Two strictly correlated electrons in a triple dot

In continuous three-dimensional space, the density ρ is a sum of normalized Gaussians ∝ exp(−a|r − R|²) with centres R on the z axis: weight 0.25 with a = 1 at z = 0, weight 1.5 with a = 1 at z = 2 and weight 0.25 with a = 2 at z = 4.5. At distance d the two electrons repel with 1/d. V is the least mean repulsion of any plan, a joint distribution of their positions with density ρ.

Bounds on V are rounded outwards (lower ones down, upper ones up). Percentages come from the printed numbers.

Let s be the distance from the z axis. Each electron has ⟨z⟩ = 2.062, a variance of 1.746 in z, and ⟨s²⟩ = 0.9375. The mean d² is at most about 4(1.746 + 0.9375), which would need a fixed centre of mass. As 1/d is falling and convex in d², V ≥ 0.305, which misses by 13% of V (in percentages, the best upper bound below stands for V). Independent electrons would repel by 0.650 (uncertified).

Putting them on opposite sides of the axis keeps ρ and maximizes d² = (z − z′)² + (s + s′)², which leaves a transport problem in the half-plane of (z, s). On a mesh, a plan that pairs cells gives an upper bound. A bilinear Kantorovich potential with u(r) + u(r′) ≤ 1/d everywhere gives V ≥ ∫ρu. Both allow for the curvature of 1/d, at most 2/d³, inside the cells, and for the density beyond the mesh.
cells | V ≥ | V ≤ | gap/V | time
18×6 | 0.309 | 0.358 | 14% | 0.2 s
30×10 | 0.3424 | 0.3541 | 3.3% | 0.4 s
48×16 | 0.3496 | 0.3528 | 0.91% | 2 s
72×24 | 0.35120 | 0.35236 | 0.33% | 17 s
108×36 | 0.35170 | 0.35218 | 0.14% | 170 s

Moving the dots, with their shapes fixed (72×24 cells):
centres | V ≥ | V ≤
0, 0.5, 1.125 | 0.4456 | 0.4473
0, 1, 2.25 | 0.4134 | 0.4149
0, 3, 6.75 | 0.3090 | 0.3102

The rest is uncertified, from the finest mesh. For an electron at a given z, the table has the density per unit length, the mean number to its left, its partner's mean position and distance, u on and off the axis, and half the Hartree potential on the axis, which an independent partner would give. Only the potentials' slopes are comparable.
z | per length | number to the left | partner's z | distance | u, s = 0 | u, s = 0.9 | ½v_H
−0.5 | 0.11 | 0.06 | 2.4 | 3.2 | 0.051 | 0.030 | 0.46
0 | 0.16 | 0.13 | 2.6 | 2.9 | 0.107 | 0.079 | 0.54
0.5 | 0.20 | 0.22 | 2.8 | 2.8 | 0.168 | 0.133 | 0.64
1 | 0.36 | 0.35 | 3.1 | 2.8 | 0.225 | 0.187 | 0.77
1.5 | 0.67 | 0.61 | 3.3 | 2.8 | 0.274 | 0.235 | 0.90
2 | 0.85 | 1.00 | 2.6 | 2.9 | 0.318 | 0.256 | 0.96
2.5 | 0.66 | 1.39 | 0.8 | 2.7 | 0.282 | 0.233 | 0.89
3 | 0.31 | 1.63 | 0.9 | 2.7 | 0.226 | 0.184 | 0.76
3.5 | 0.12 | 1.73 | 1.1 | 2.8 | 0.164 | 0.130 | 0.64
4 | 0.14 | 1.79 | 1.2 | 3.0 | 0.108 | 0.081 | 0.58
4.5 | 0.20 | 1.87 | 1.5 | 3.2 | 0.058 | 0.035 | 0.53
5 | 0.12 | 1.96 | 1.8 | 3.4 | 0.011 | −0.007 | 0.45

The plan has a correlation coefficient of −0.41 along the axis and −0.83 across it. Its mean d² is 8.361, against the limit of 10.7, and d has mean 2.874 and spread 0.32. With 0.35 electrons below z = 1, both lie on one side of it with probability 0.65; the least possible is 0.65, and independence gives 0.71.